A moment bootstrap for the Kondo lattice model on the diamond lattice at n = 1

Spin-½ electrons move on an infinite three-dimensional lattice with sites A and B in each cell. Each site i also has a localized spin ½, labelled i′. Each cell's bonds, with the far end's cell offset in brackets, are A–B, B–A(1,0,0), B–A(0,1,0), B–A(0,0,1). Each site has four bonds.

  H = −Σ_bonds t T_ij + Σ_sites J_K S_i·S_i′,

with T_ij = Σ_σ (c†_iσ c_jσ + h.c.), q_i = n_i − 1 and S_i the spin at i. Here t = 1 and J_K = −8. There is n = 1 electron per site, and e is the ground-state energy per site. Which families of operators raise the lower bound on e most?

Bounds on e are rounded outwards (lower ones down, upper ones up). Gaps and percentages come from the rounded bounds.

For any operators O_a, the matrix ⟨O_a† O_b⟩ is positive semidefinite. The expectation values (moments) of a ground state averaged over the symmetries of H, particle–hole included, obey this. So the least energy of all symmetric moments that do, and that have the given density, is a lower bound, which a sum of squares certifies. Sites are named by position, so B100 is site B of cell (1,0,0). The equation of motion
  [c↑(A111), H] = −[c↑(B011) + c↑(B101) + c↑(B110) + c↑(B111)] − 4(S(A111′)·σ c(A111))↑
suggests which O to try, with σ the Pauli matrices.

Positive density matrices on single bonds, kept throughout, give e ≥ −4.7446. At that optimum the amplitudes g = ⟨c†_i↑ c_j↑⟩ around the unprimed orbital of a site have Σg² = 4 × 0.4514² ≈ 0.815, above Pauli's limit ⟨n↑⟩(1 − ⟨n↑⟩) = 0.500 × 0.500 ≈ 0.250. Operators are taken from windows: those of radius 0 to 2, counted in bonds, around the sites A000 B000 hold 2, 8 and 26 sites. Taking as O every c_i and c†_i in the largest window gives −3.7429. That optimum has Σg² = 4 × 0.238² ≈ 0.227. The orbital is empty, spin up, spin down or doubly occupied with probabilities 0.041, 0.459, 0.459 and 0.041, for which Cauchy–Schwarz allows 0.459(√0.041 + √0.041)² ≈ 0.075, so no state has these moments. Adding b_iσ = (2n_i,−σ − 1)c_iσ and S_i′ c_i gives −2.9898. With windows of radius 0, 1 and 2 this bound is −4.7446, −3.0465 and −2.9898.

Upper bounds come from trial states. Uncorrelated sites, filled at random so as to minimize just the on-site terms, have energy −2. A Fermi sea among frozen local spins (hardly any net spin) gives e ≤ −2.7683. Separate rods holding 5/8 of the bonds, in matrix-product states of bond dimension 50, give e ≤ −2.5631. A gap is the distance from a lower bound to −2.7683, relative to the energy −2 + 2.7683 = 0.7683 gained over the uncorrelated sites.

Each round now tries every remaining family and keeps the best. One-site operators fill the window of radius 2, and the others that of radius 1, which has 7 bonds. Here a pair i, j is a bond; a triple i, j, k is any three connected sites; l is two bonds from i. Adjoints and all spin components are included, and an index may be primed. The 3-site ρ is the density matrix of the sites A000 B000 A001. A ground state also has ⟨[H, O]⟩ = 0, which is tried for number-conserving O of low degree whose equation needs no new moments. Each entry is the rise of the rounded lower bound, in percent of the distance 0.2215 from −2.9898 to the upper bound, and 0 stands for anything under 0.05.
family | new moments at first | round 1 | round 2 | round 3 | round 4 | round 5 | round 6
{n_i, n_i², S_i S_i′, S_i, c†_i c_j} | 133 | 0.3 | 0 | 0.3 | 0 | 0.1 | 0
{c_i c_i, c_i c_j} | 17 | 0.3 | 0 | 0.3 | 0 | 0 | 0
q_i c_j | 27 | 3.3 | 0.7 | 1.9 | kept | kept | kept
S_i c_j | 89 | 18.1 | kept | kept | kept | kept | kept
c†_i c_j c_j | 27 | 1.2 | 0.5 | 1.8 | 0.9 | kept | kept
S_i S_j | 73 | 0 | 2.4 | 0.1 | 0 | 0 | 0.1
q_i q_j c_k | 118 | 0 | 0 | 0.1 | 0 | 0 | 0
c_i c_l | 16 | 0 | 0 | 0 | 0 | 0 | 0
q_i c_l | 48 | 0 | 0 | 0.1 | 0 | 0 | 0.1
S_i c_l | 199 | 0.7 | 4.1 | 1.2 | 0.8 | 0.8 | kept
3-site ρ | 387 | 1.7 | 6.8 | kept | kept | kept | kept
⟨[H, O]⟩ = 0 | 0 | 0 | 0.1 | 0.2 | 0 | 0 | 0.2
Once S_i c_j is in, the gain from 3-site ρ grows from 1.7% to 6.8%. Once S_i c_j is in, the gain from S_i c_l grows from 0.7% to 4.1%. Most of what S_i c_l offered in round 2 is also supplied by 3-site ρ. Most of what q_i c_j offered in round 1 is also supplied by S_i c_j.

In the ladder each row adds to those above it. The last columns are some uncertified means at one optimum. Sums and limits use their unrounded values.
added | moments | largest matrix | seconds for this solve alone | lower bound | gap | S_i·S_i′ | T_ij | Σg² | its Cauchy–Schwarz limit
bonds only | 25 | 10 | <0.1 | −4.7446 | 257% | 0.142 | 1.806 | 0.815 | 0.236
c_i | 32 | 26 | <0.1 | −3.7429 | 127% | 0.230 | 0.953 | 0.227 | 0.075
{b_i, S_i′ c_i} | 70 | 78 | 0.1 | −2.9898 | 29% | 0.185 | 0.754 | 0.142 | 0.190
S_i c_j | 159 | 106 | 0.3 | −2.9497 | 24% | 0.181 | 0.752 | 0.141 | 0.197
3-site ρ | 529 | 106 | 2 | −2.9346 | 22% | 0.180 | 0.748 | 0.140 | 0.198
q_i c_j | 559 | 120 | 3 | −2.9305 | 21% | 0.180 | 0.746 | 0.139 | 0.197
c†_i c_j c_j | 593 | 134 | 3 | −2.9286 | 21% | 0.180 | 0.745 | 0.139 | 0.196
S_i c_l | 831 | 182 | 4 | −2.9268 | 21% | 0.180 | 0.744 | 0.138 | 0.197
⟨[H, O]⟩ = 0 | 831 | 182 | 2 | −2.9264 | 21% | 0.180 | 0.743 | 0.138 | 0.196
all the others at once | 1397 | 242 | 10 | −2.9223 | 20% | 0.180 | 0.741 | 0.137 | 0.196
A spin with four neighbours has Σ_j S_i·S_j ≥ −1.5. In the row 'c_i', the unprimed orbital of a site holds a spin with probability 0.918, which allows −1.377, yet the sum is −1.881. The later rows respect this to 0.01 on that orbital.

From the bound −2.9264 after round 6, leaving out {b_i, S_i′ c_i} costs 0.2067; c_i costs 0.0968; S_i c_j costs 0.0439; 3-site ρ costs 0.0111; c†_i c_j c_j costs 0.0023; S_i c_l costs 0.0021; q_i c_j costs 0.0021; ⟨[H, O]⟩ = 0 costs 0.0004.

The gap 0.1540 of the best bound splits among the terms of H by the difference of their uncertified means:
term | coefficient per site | mean in the bound | in the best trial state | part of the gap
S_i·S_i′ | −8 | 0.17999 | 0.18781 | −0.063
T_ij | −2 | 0.74119 | 0.63294 | 0.217

Result: −2.9223 ≤ e ≤ −2.7683, a gap of 20%.